Positive operators on three qubits: is AB + BA ≥ 0?

X, Y, Z are Pauli matrices, and a string is a product of them. Show that A and B are nonnegative, and decide whether AB + BA ≥ 0, as it would be for numbers.
  (a) A = 6 + 3Y₁Y₂ − 2X₃ + 2Y₁Y₃; B = 7 − 3Z₂X₃ + 3X₂Z₃ − Y₂Y₃
  (b) A = 8 − 3Y₁Y₂ − 4X₃ − Y₁Y₃; B = 4 + 2Z₂X₃ + X₂Z₃ − Y₂Y₃
  (c) A = 7 + 2Y₁Y₂ − 3X₃ + 3Y₁Y₃; B = 9 + Z₂X₃ − 4X₂Z₃ − 4Y₂Y₃
  (d) A = 7 + Y₁Y₂ + 3X₃ + 4Y₁Y₃; B = 4 + Z₂X₃ + 2X₂Z₃ − Y₂Y₃

Bounds are rounded outwards (lower ones down, upper ones up).

(a) A sum Σ aP of mutually anticommuting strings squares to Σ a², so it is at least −√(Σ a²). Splitting the terms into such groups,
  −2X₃ + 2Y₁Y₃ ≥ −√(4 + 4) = −2√2
  3Y₁Y₂ ≥ −3
and A ≥ 3 − 2√2 ≥ 0.17. Likewise
  −3Z₂X₃ + 3X₂Z₃ − Y₂Y₃ ≥ −7 (term by term)
and B ≥ 0. If A and B commuted, that would settle it. But AB − BA = −6iY₁X₂X₃ − 6iY₁Z₂Z₃ + 12iX₂Y₃ + 4iY₂Z₃.

Anticommuting pairs drop out of the symmetric product: AB + BA = 84 + 22Y₁Y₃ + 38Y₁Y₂ + 12Z₂ − 28X₃ − 36Z₂X₃ + 36X₂Z₃ − 12Y₂Y₃. The question is whether M = AB + BA = 84 + 2H is nonnegative, where H = 11Y₁Y₃ + 19Y₁Y₂ + 6Z₂ − 14X₃ − 18Z₂X₃ + 18X₂Z₃ − 6Y₂Y₃.

Take the state (unnormalized, with Z = 1 on ↑):
  |↑↑↑⟩ − |↑↑↓⟩ − 2|↑↓↑⟩ − 2|↑↓↓⟩ + 3|↓↑↑⟩ + 3|↓↑↓⟩ on sites 1, 2 and 3, with ⟨Z₂⟩ = 3/7, ⟨X₃⟩ = 6/7, ⟨Y₁Y₂⟩ = −6/7, ⟨Y₁Y₃⟩ = −3/7, ⟨X₂Z₃⟩ = −2/7, ⟨Y₂Y₃⟩ = ⟨Z₂X₃⟩ = 2/7
This gives ⟨H⟩ = 11·(−3/7) + 19·(−6/7) + 6·(3/7) − 14·(6/7) − 18·(2/7) + 18·(−2/7) − 6·(2/7) = −297/7 ≤ −42.4285. Then ⟨M⟩ = 84 + 2·(−297/7) = −6/7 ≤ −0.8571, so the inequality is false. M's least eigenvalue (uncertified) is about −1.050.

(b) Grouping the terms,
  −4X₃ − Y₁Y₃ ≥ −√(16 + 1) = −√17
  −3Y₁Y₂ ≥ −3
and A ≥ 5 − √17 ≥ 0.87. Likewise
  2Z₂X₃ + X₂Z₃ − Y₂Y₃ ≥ −4 (term by term)
and B ≥ 0. But AB − BA = −14iY₁X₂X₃ + 10iY₁Z₂Z₃ + 8iX₂Y₃ + 8iY₂Z₃.

Now AB + BA = 64 − 2Y₁Y₃ − 22Y₁Y₂ − 16Z₂ − 32X₃ + 32Z₂X₃ + 16X₂Z₃ − 16Y₂Y₃. The question is whether M = AB + BA = 64 + 2H is nonnegative, where H = −Y₁Y₃ − 11Y₁Y₂ − 8Z₂ − 16X₃ + 16Z₂X₃ + 8X₂Z₃ − 8Y₂Y₃.

Take the state:
  2|↑↑↑⟩ + 2|↑↑↓⟩ − |↑↓↓⟩ + 3|↓↑↑⟩ − 3|↓↑↓⟩ − 5|↓↓↑⟩ − 5|↓↓↓⟩ on sites 1, 2 and 3, with ⟨Z₂⟩ = −25/77, ⟨X₃⟩ = 40/77, ⟨Y₁Y₂⟩ = 46/77, ⟨Y₁Y₃⟩ = 34/77, ⟨X₂Z₃⟩ = −8/11, ⟨Y₂Y₃⟩ = 64/77, ⟨Z₂X₃⟩ = −60/77
This gives ⟨H⟩ = −34/77 − 11·(46/77) − 8·(−25/77) − 16·(40/77) + 16·(−60/77) + 8·(−8/11) − 8·(64/77) = −2900/77 ≤ −37.6623. Then ⟨M⟩ = 64 + 2·(−2900/77) = −872/77 ≤ −11.3246, so the inequality is false. M's least eigenvalue is about −11.515.

(c) Grouping the terms,
  −3X₃ + 3Y₁Y₃ ≥ −√(9 + 9) = −3√2
  2Y₁Y₂ ≥ −2
and A ≥ 5 − 3√2 ≥ 0.75. Likewise
  Z₂X₃ − 4X₂Z₃ − 4Y₂Y₃ ≥ −9 (term by term)
and B ≥ 0. But AB − BA = −20iY₁X₂X₃ + 10iY₁Z₂Z₃ − 24iX₂Y₃ + 24iY₂Z₃.

Now AB + BA = 126 + 38Y₁Y₃ + 12Y₁Y₂ − 6Z₂ − 54X₃ + 14Z₂X₃ − 56X₂Z₃ − 56Y₂Y₃. The question is whether M = AB + BA = 126 + 2H is nonnegative, where H = 19Y₁Y₃ + 6Y₁Y₂ − 3Z₂ − 27X₃ + 7Z₂X₃ − 28X₂Z₃ − 28Y₂Y₃.

Take the state:
  3|↑↑↑⟩ − 2|↑↓↑⟩ − 4|↑↓↓⟩ + 5|↓↑↑⟩ + 6|↓↑↓⟩ + 4|↓↓↑⟩ − 3|↓↓↓⟩ on sites 1, 2 and 3, with ⟨Z₂⟩ = 5/23, ⟨X₃⟩ = 52/115, ⟨Y₁Y₂⟩ = −4/5, ⟨Y₁Y₃⟩ = −16/23, ⟨X₂Z₃⟩ = 64/115, ⟨Y₂Y₃⟩ = 102/115, ⟨Z₂X₃⟩ = 68/115
This gives ⟨H⟩ = 19·(−16/23) + 6·(−4/5) − 3·(5/23) − 27·(52/115) + 7·(68/115) − 28·(64/115) − 28·(102/115) = −7723/115 ≤ −67.1565. Then ⟨M⟩ = 126 + 2·(−7723/115) = −956/115 ≤ −8.3130, so the inequality is false. M's least eigenvalue is about −8.524.

(d) Grouping the terms,
  3X₃ + 4Y₁Y₃ ≥ −√(9 + 16) = −5
  Y₁Y₂ ≥ −1
and A ≥ 1. Likewise
  Z₂X₃ + 2X₂Z₃ − Y₂Y₃ ≥ −4 (term by term)
and B ≥ 0. But AB − BA = 18iY₁X₂X₃ − 12iY₁Z₂Z₃ − 12iX₂Y₃ − 6iY₂Z₃.

Now AB + BA = 56 + 30Y₁Y₃ + 6Z₂ + 24X₃ + 14Z₂X₃ + 28X₂Z₃ − 14Y₂Y₃. The question is whether M = AB + BA = 56 + 2H is nonnegative, where H = 15Y₁Y₃ + 3Z₂ + 12X₃ + 7Z₂X₃ + 14X₂Z₃ − 7Y₂Y₃.

Take the state:
  7|↑↑↑⟩ − 6|↑↑↓⟩ − 4|↑↓↑⟩ − 5|↑↓↓⟩ + 3|↓↑↓⟩ + 3|↓↓↑⟩ − |↓↓↓⟩ on sites 1, 2 and 3, with ⟨Z₂⟩ = 43/145, ⟨X₃⟩ = −10/29, ⟨Y₁Y₃⟩ = −16/29, ⟨X₂Z₃⟩ = −22/29, ⟨Y₂Y₃⟩ = 136/145, ⟨Z₂X₃⟩ = −118/145
This gives ⟨H⟩ = 15·(−16/29) + 3·(43/145) + 12·(−10/29) + 7·(−118/145) + 14·(−22/29) − 7·(136/145) = −4989/145 ≤ −34.4068. Then ⟨M⟩ = 56 + 2·(−4989/145) = −1858/145 ≤ −12.8137, so the inequality is false. M's least eigenvalue is about −12.905.